Is there a gap in a qutrit chain with the moves 01 ↔ 10 and 02 ↔ 20?

Each site of an infinite chain has the states |0⟩, |1⟩, |2⟩, and H = Σhᵢ, where hᵢ acts on 2 consecutive sites as P₁ + P₂ + P₃, with orthogonal projectors on
P₁: |01⟩ − 3|10⟩
P₂: |02⟩ − 2|20⟩
P₃: |11⟩
Bound Δ, the infimum of the positive spectrum over all finite defects and domain walls between zero-energy states.

All bounds are rounded outwards (lower ones down, upper ones up). The percentage after “at least” comes from the printed bounds, and is rounded down.

The moves conserve the counts N(1) and N(2). Up to period 3, the repeating patterns on which no term acts are 0, 2, 12 and 122.

Upper bounds. H maps a finite defect in such patterns only to other shapes and positions of it, and any positive level among these is at least Δ (z is the Bloch phase per step, tried at ±1). A search of hundreds of defects for low levels gave these examples:
- …000 1 000… only hops, in steps of 1. On it 10H = 10 − 3z − 3z⁻¹. At z = 1 this is 2/5.
- …1212 0 1212… and …2121 0 2121… form a closed class, which travels in steps of 2. On it 10H = [[9,−4−3z⁻¹], [−4−3z,11]]. At z = 1 the lowest level is (2 − √2)/2 ≤ 0.2929.
- …000 2 000… only hops, in steps of 1. On it 5H = 5 − 2z − 2z⁻¹. At z = 1 this is 1/5.

On 3 sites, h₁+h₂ splits the strings on which it acts into connected classes:
001 010 100: [[1,−3,0], [−3,10,−3], [0,−3,9]]/10, eigenvalues 0, 7/10, 13/10
002 020 200 (and 1 more with this spectrum): [[1,−2,0], [−2,5,−2], [0,−2,4]]/5, eigenvalues 0, 3/5, 7/5
011 101 110: [[11,−3,0], [−3,10,−3], [0,−3,19]]/10, eigenvalues 7/10, 13/10, 2
012 102 120: [[1,−3,0], [−3,11,−4], [0,−4,8]]/10, characteristic polynomial x(50x² − 100x + 41), eigenvalues 0, (10 − 3√2)/10, (10 + 3√2)/10
021 201 210: [[2,−4,0], [−4,9,−3], [0,−3,9]]/10, characteristic polynomial x(25x² − 50x + 23), eigenvalues 0, (5 − √2)/5, (5 + √2)/5
111: 2
112 (and 1 more with this spectrum): 1

Lower bounds. Let εₘ be the least nonzero level of m consecutive terms with open ends. Terms more than 1 apart commute, so their products are ≥ 0, and ‖h‖ ≤ 1. Squaring the block and adding its translates, as Knabe did, then gives Δ ≥ (mεₘ − 1)/(m − 1). Gosset and Mozgunov's weights j(m + 1 − j) on the terms give (ε₇ − 1/12) at m = 7. A semidefinite program also finds a γ for which H² − γH splits into positive m-term pieces and positive distant products, so Δ ≥ γ.
m | largest matrix | εₘ ≥ | in the class of | Knabe | Gosset–Mozgunov | unknowns in the program | γ | seconds
2 | 3 | 0.5757 | 012 | 0.1514 | 0.1514 | 3 | 0.199999 | 0.04
3 | 6 | 0.4169 | 0122 | 0.125 | 0.162 | – | not run | 0.02
4 | 10 | 0.3415 | 01222 | 0.122 | 0.168 | – | not run | 0.04
5 | 20 | 0.2997 | 012222 | 0.124 | 0.171 | – | not run | 0.08
6 | 35 | 0.2741 | 0122222 | 0.128 | 0.173 | – | not run | 0.2
7 | 70 | 0.2573 | 01222222 | 0.133 | 0.173 | – | not run | 0.5

A short certificate, checked exactly, is M = {h₁,h₂} + ΣᵢΣ_P aᵢ(P) Pᵢ ≥ 0, where h = ΣP:
projector | a₁, a₂ | 1 − Σa
P₁, P₃ | 1/2, 3/10 | 1/5
P₂ | 2/5, 2/5 | 1/5
The anticommutators have total weight 1 at distance 1, as in H², and farther terms commute and have products ≥ 0. So the translates of M add up to at most H² − (1/5)H, and Δ ≥ 1/5. On each class of connected states on which a term acts, M is
001 010 100: [[3,−12,9], [−12,50,−42], [9,−42,45]]/100, characteristic polynomial x(5000x² − 4900x + 273), eigenvalues 0, 0.0593, 0.921
002 020 200 (and 1 more with this spectrum): [[2,−6,4], [−6,18,−12], [4,−12,8]]/25, eigenvalues 0 (×2), 28/25
011 101 110: [[55,−48,9], [−48,66,−66], [9,−66,257]]/100, characteristic polynomial (5x − 14)(5000x² − 4900x + 273), eigenvalues 0.0593, 0.921, 14/5
012 102 120: [[5,−21,12], [−21,89,−52], [12,−52,32]]/100, characteristic polynomial x(2500x² − 3150x + 41), eigenvalues 0, 0.0132, 1.25
021 201 210: [[8,−20,12], [−20,51,−33], [12,−33,27]]/100, characteristic polynomial x(1250x² − 1075x + 46), eigenvalues 0, 0.0452, 0.815
111: 14/5
112: 1/2
211: 3/10

The certificate meets the last defect's level, so Δ = 1/5 exactly. The level ε₇ exceeds Δ by at least 28%.